Forces and potentials from energy bounds for ¹A₁ and ³A₁ in BH₃⁶⁺ (regular tetrahedron, R = 1.25 bohr)

Two electrons move in the continuum around fixed nuclei: B, H(1), H(2) and H(3) form a regular tetrahedron of edge R, where R = 1.25. In atomic units Ĥ = h₁ + h₂ + 1/r₁₂, with h = −∇²/2 − 5/r_B − 1/r_H(1) − 1/r_H(2) − 1/r_H(3). Energies omit the nuclear repulsion, 3·1/1.25 + 3·5/1.25 = 14.4. The point group is C3v, with B at (0, 0, 0.38), H(1) at (0.72, 0, −0.64), H(2) at (−0.36, 0.63, −0.64) and H(3) at (−0.36, −0.63, −0.64). In each of the sectors ¹A₁ (totally symmetric) and ³A₁, the levels are E₀ ≤ E₁ ≤ …, with each multiplet counted once. What does an enclosure of E₀ prove about the exact state?

Bounds are rounded outwards (lower ones and ρ down, upper ones up), and the factor 2λ + 2c − s is rounded up. Relative widths come from the printed numbers.

Certified lower bounds on the levels of h include −14.912 (1a₁), −6.489 (2a₁), −4.820 (3a₁) and −3.665 (4a₁). Their sums bound the levels of Ĥ, as the repulsion is positive. Bazley's projection, 1/r₁₂ ≥ (Q r₁₂ Q)⁻¹ with Q spanned by the pairs of 37 orbitals, restores part of it:

sector | some low configurations without repulsion | Bazley's E₀ ≥ | Bazley's E₁ ≥
¹A₁ | (1a₁)² −29.824, 1a₁ 2a₁ −21.401, 1a₁ 3a₁ −19.732 | −27.142 | −20.288
³A₁ | 1a₁ 2a₁ −21.401, 1a₁ 3a₁ −19.732, 1a₁ 4a₁ −18.577 | −20.404 | −18.719

A normalized ψ of K correlated Gaussians has λ = ⟨Ĥ⟩ and r = (Ĥ − λ)ψ. Even with half its kinetic energy, h is certified to stay above −30. So with T the electrons' kinetic energy and any s > 0, Ĥ + c ≥ (T + s)/2 for c = 60 + s/2. Given ρ ≤ E₁ and μ ≥ ⟨r|(Ĥ + c)⁻¹|r⟩, the weighted Temple inequality bounds λ − E₀ by ε = μ(ρ + c)/(ρ − λ). Where Bazley's bound on E₀ is closer, ε is the distance to that. The part χ of ψ orthogonal to the exact state lies above ρ and has ⟨χ|Ĥ − E₀|χ⟩ ≤ ε, so ‖χ‖² ≤ b = ε/(ρ − λ) and ⟨χ|T|χ⟩ ≤ τ = 2ε + (2λ + 2c − s)b. By hydrogen's inequality ⟨χ|1/r|χ⟩ ≤ ‖χ‖‖∇χ‖, its 1/r₁₂ is at most √(bτ), and its Σ1/r over both electrons twice that. For an operator A ≥ 0, √⟨A⟩ obeys the triangle inequality, so the exact mean lies between the two values (√⟨ψ|A|ψ⟩ ± √⟨χ|A|χ⟩)², once the larger is divided by 1 − b. Each step is rounded outwards, with μ covering the rounding of λ, and each ± has one more unit in its last digit for the rounding of the root before it.

¹A₁ has ρ = −20.288, s = 20 and c = 70. Some smaller bases give:

K | λ | μ | ε | b | τ | √(T in ψ) ± √τ | exact T
16 | −26.8552 | 0.00364 | 0.0276 | 0.00421 | 0.335 | 4.685 ± 0.580 | [16, 28]
32 | −26.85675 | 0.000315 | 0.00239 | 0.000364 | 0.0290 | 4.685 ± 0.172 | [20.3, 23.6]
64 | −26.856871 | 1.84×10⁻⁵ | 0.000140 | 2.14×10⁻⁵ | 0.00170 | 4.6854 ± 0.0414 | [21.56, 22.35]

At K = 128 (71 s), λ = −26.8568776 and μ = 2.36×10⁻⁶. Rounding up, ε = 0.0000179, b = 0.0000179/6.5688776 = 2.73×10⁻⁶, τ = 2·0.0000179 + 66.29·2.73×10⁻⁶ = 0.000217 and √(bτ) = 2.44×10⁻⁵.

A | mean in ψ | its root ± √(bound in χ) | exact mean | relative width
T | 21.95327 | 4.6854 ± 0.0149 | [21.81, 22.10] | 1.3%
1/r₁₂ | 2.805754 | 1.67504 ± 0.00495 | [2.789, 2.823] | 1.2%
Σ1/r_B | 9.352386 | 3.05817 ± 0.00700 | [9.309, 9.396] | 0.93%
Σ1/r_H(1) | 1.617990 | 1.27200 ± 0.00700 | [1.600, 1.636] | 2.2%

³A₁ has ρ = −18.719, s = 20 and c = 70. Some smaller bases give:

K | λ | μ | ε | b | τ | √(T in ψ) ± √τ | exact T
16 | −20.379 | 0.0139 | 0.025 | 0.0151 | 1.25 | 3.91 ± 1.13 | [7, 26]
32 | −20.3860 | 0.00183 | 0.0180 | 0.0108 | 0.892 | 3.909 ± 0.946 | [8, 24]
64 | −20.38678 | 0.000143 | 0.00440 | 0.00264 | 0.218 | 3.909 ± 0.468 | [11.8, 19.3]

At K = 128 (61 s), λ = −20.386836 and μ = 2.18×10⁻⁵. Rounding up, ε = 0.000671, b = 0.000671/1.667836 = 0.000403, τ = 2·0.000671 + 79.23·0.000403 = 0.0333 and √(bτ) = 0.00367.

A | mean in ψ | its root ± √(bound in χ) | exact mean | relative width
T | 15.2818 | 3.909 ± 0.184 | [13.8, 16.8] | 20%
1/r₁₂ | 0.97010 | 0.9849 ± 0.0607 | [0.85, 1.10] | 26%
Σ1/r_B | 6.11754 | 2.4734 ± 0.0858 | [5.70, 6.56] | 14%
Σ1/r_H(1) | 2.01701 | 1.4202 ± 0.0858 | [1.78, 2.27] | 24%

The total energy E is E₀ ∈ [λ − ε, λ] plus the centres' own 14.4. The virial theorem gives the force on a uniform stretch, −R dE/dR = E + ⟨T⟩:

state | E | E + ⟨T⟩ | dE/dR | the frame tends to
¹A₁ | [−12.4569, −12.4568] | [9.3531, 9.6432] | [−7.72, −7.48] | expand
³A₁ | [−5.9876, −5.9868] | [7.8124, 10.8132] | [−8.7, −6.2] | expand

The exact means are ordered as follows.
T: ³A₁ < ¹A₁
1/r₁₂: ³A₁ < ¹A₁
Σ1/r_B: ³A₁ < ¹A₁
Σ1/r_H(1): ¹A₁ < ³A₁